The transverse-field Ising model on a 10-site fragment of the face-centred cubic lattice, at Γ = 1.5

With Pauli matrices on 10 sites, H = C − Γ Σ Xᵢ and C = Σ J ZᵢZⱼ over 21 bonds:
J = 1 on 1–2, 1–3, 1–4, 1–5, 2–3, 2–5, 3–5, 3–7, 4–5, 4–6, 4–7, 4–8, 5–7, 6–7, 6–8, 6–9, 6–10, 7–10, 8–9, 8–10, 9–10
Bound the lowest energy E₀.

Bounds are rounded outwards (lower ones down, upper ones up), and the values g(b) are rounded down before they are summed. Errors come from the printed bounds.

C is least, −9, in 8 configurations, such as {1,5,6,7,8} down, which frustrates 1–5, 2–3, 5–7, 6–7, 6–8, 9–10. So −9 − 10×1.5 = −24 ≤ E₀ ≤ −15, the energy with every X = 1. Give each site half of its bonds' energy, of size at most ½Σ|J|. Xᵢ anticommutes with that, so E₀ ≥ −2×√(1.5² + 1.5²) − 4×√(1.5² + 2²) − 4×√(1.5² + 2.5²) ≥ −25.905. That ignores frustration. Sharing out only 0.35C, and bounding the rest by C's minimum, E₀ ≥ −0.65×9 − 2×√(1.5² + 0.525²) − 4×√(1.5² + 0.7²) − 4×√(1.5² + 0.875²) ≥ −22.596.

No off-diagonal element is positive, so E₀ ≥ min Hψ/ψ over configurations, for any ψ > 0 (Barta). Take ψ = r^(C/2) with r = 0.794. If flipping site i raises C by 2bᵢ, then Hψ/ψ = Σ g(bᵢ) with g(b) = −b/2 − 1.5×0.794ᵇ, which is at least −2.974 at b = 5, −2.597 at 4, −2.251 at 3, −1.946 at 2, −1.691 at 1, −1.5 at 0, −1.39 at −1, −1.38 at −2, −1.497 at −3, −1.775 at −4, −2.254 at −5. The worst configuration at each value of C:
C | configurations | down spins of the worst | Hψ/ψ
−9 | 8 | {1,5,6,7,8} | g(5) + 4g(2) + 5g(1) ≥ −19.213
−7 | 50 | {1,2,7,8} | g(5) + g(4) + 2g(2) + 3g(1) + g(0) + 2g(−1) ≥ −18.816
−5 | 128 | {1,7,8} | g(5) + 2g(4) + g(1) + 2g(0) + 4g(−1) ≥ −18.419
−3 | 192 | {2,7,8} | g(5) + g(4) + g(3) + 2g(0) + 4g(−1) + g(−2) ≥ −17.762
−1 | 204 | {2,4,9} | g(5) + 2g(3) + 2g(0) + 2g(−1) + 2g(−2) + g(−3) ≥ −17.513
1 | 156 | {2,3,4} | g(5) + 2g(2) + 2g(1) + g(−1) + g(−2) + 2g(−3) + g(−4) ≥ −17.787
3 | 104 | {3,4} | g(5) + g(4) + g(0) + 3g(−1) + g(−2) + 2g(−3) + g(−4) ≥ −17.39
5 | 82 | {1,8} | 2g(4) + 3g(−1) + 2g(−2) + 2g(−3) + g(−5) ≥ −17.372
7 | 40 | {1,5} | g(3) + g(2) + g(1) + g(0) + g(−1) + 2g(−3) + 2g(−4) + g(−5) ≥ −17.576
9 | 18 | {2,9} | 2g(3) + 4g(−2) + 2g(−3) + 2g(−5) ≥ −17.524
11 | 24 | {1,2} | g(2) + g(1) + g(0) + g(−1) + 2g(−3) + 2g(−4) + 2g(−5) ≥ −17.579
13 | 12 | {1} | g(4) + g(−1) + g(−2) + 3g(−3) + 2g(−4) + 2g(−5) ≥ −17.916
15 | 4 | {2} | g(3) + 2g(−2) + 2g(−3) + 2g(−4) + 3g(−5) ≥ −18.317
21 | 2 | {} | 2g(−3) + 4g(−4) + 4g(−5) ≥ −19.11
So Barta's bound is E₀ ≥ −19.213.

The eigenvector certifies −17.40525 ≤ E₀ ≤ −17.40524. It has mean X ≈ 0.87, and weight ≈ 0.094 on the 8 minima of C. Optimized Barta and Rayleigh bounds, with sizes counted after symmetry, and errors from that upper end relative to the 2.40524 that it gains below −15:
  log ψ ∝ C (1 parameter): −19.202 (75%) and −17.293 (4.7%)
  a weight per bond (7 parameters): −18.476 (45%) and −17.334 (3.0%)
  + ZᵢZⱼ at distance 2 (12 parameters, 0.1 s): −17.856 (19%) and −17.3975 (0.32%)
  + all ZᵢZⱼ (16 parameters): −17.733 (14%) and −17.4016 (0.15%)
  + any function of each bᵢ (25 parameters): −17.505 (4.1%) and −17.40437 (0.036%)
Minimizing ⟨H⟩ subject only to ⟨O†O⟩ ≥ 0 needs no enumeration. It gives −17.655 (10%; 52 moments) with O spanned by 1 and single Paulis, −17.655 (10%; 135 moments) with bond ZZ too and −17.4140 (0.36%; 966 moments, 1 s) with all bond strings.

The two simple lower bounds at other fields, each retuned, with wC shared out among the sites and the rest bounded by C's minimum:
Γ | w | anticommutation ≥ | r | Barta ≥ | E₀ ≤
0.25 | 0.05 | −11.27 | 0.561 | −10.03 | −9.33
1 | 0.2 | −18.07 | 0.741 | −15.13 | −13.31
3 | 0.65 | −36.19 | 0.8717 | −32.71 | −31.37
10 | 1 | −102.25 | 0.954 | −101.01 | −100.47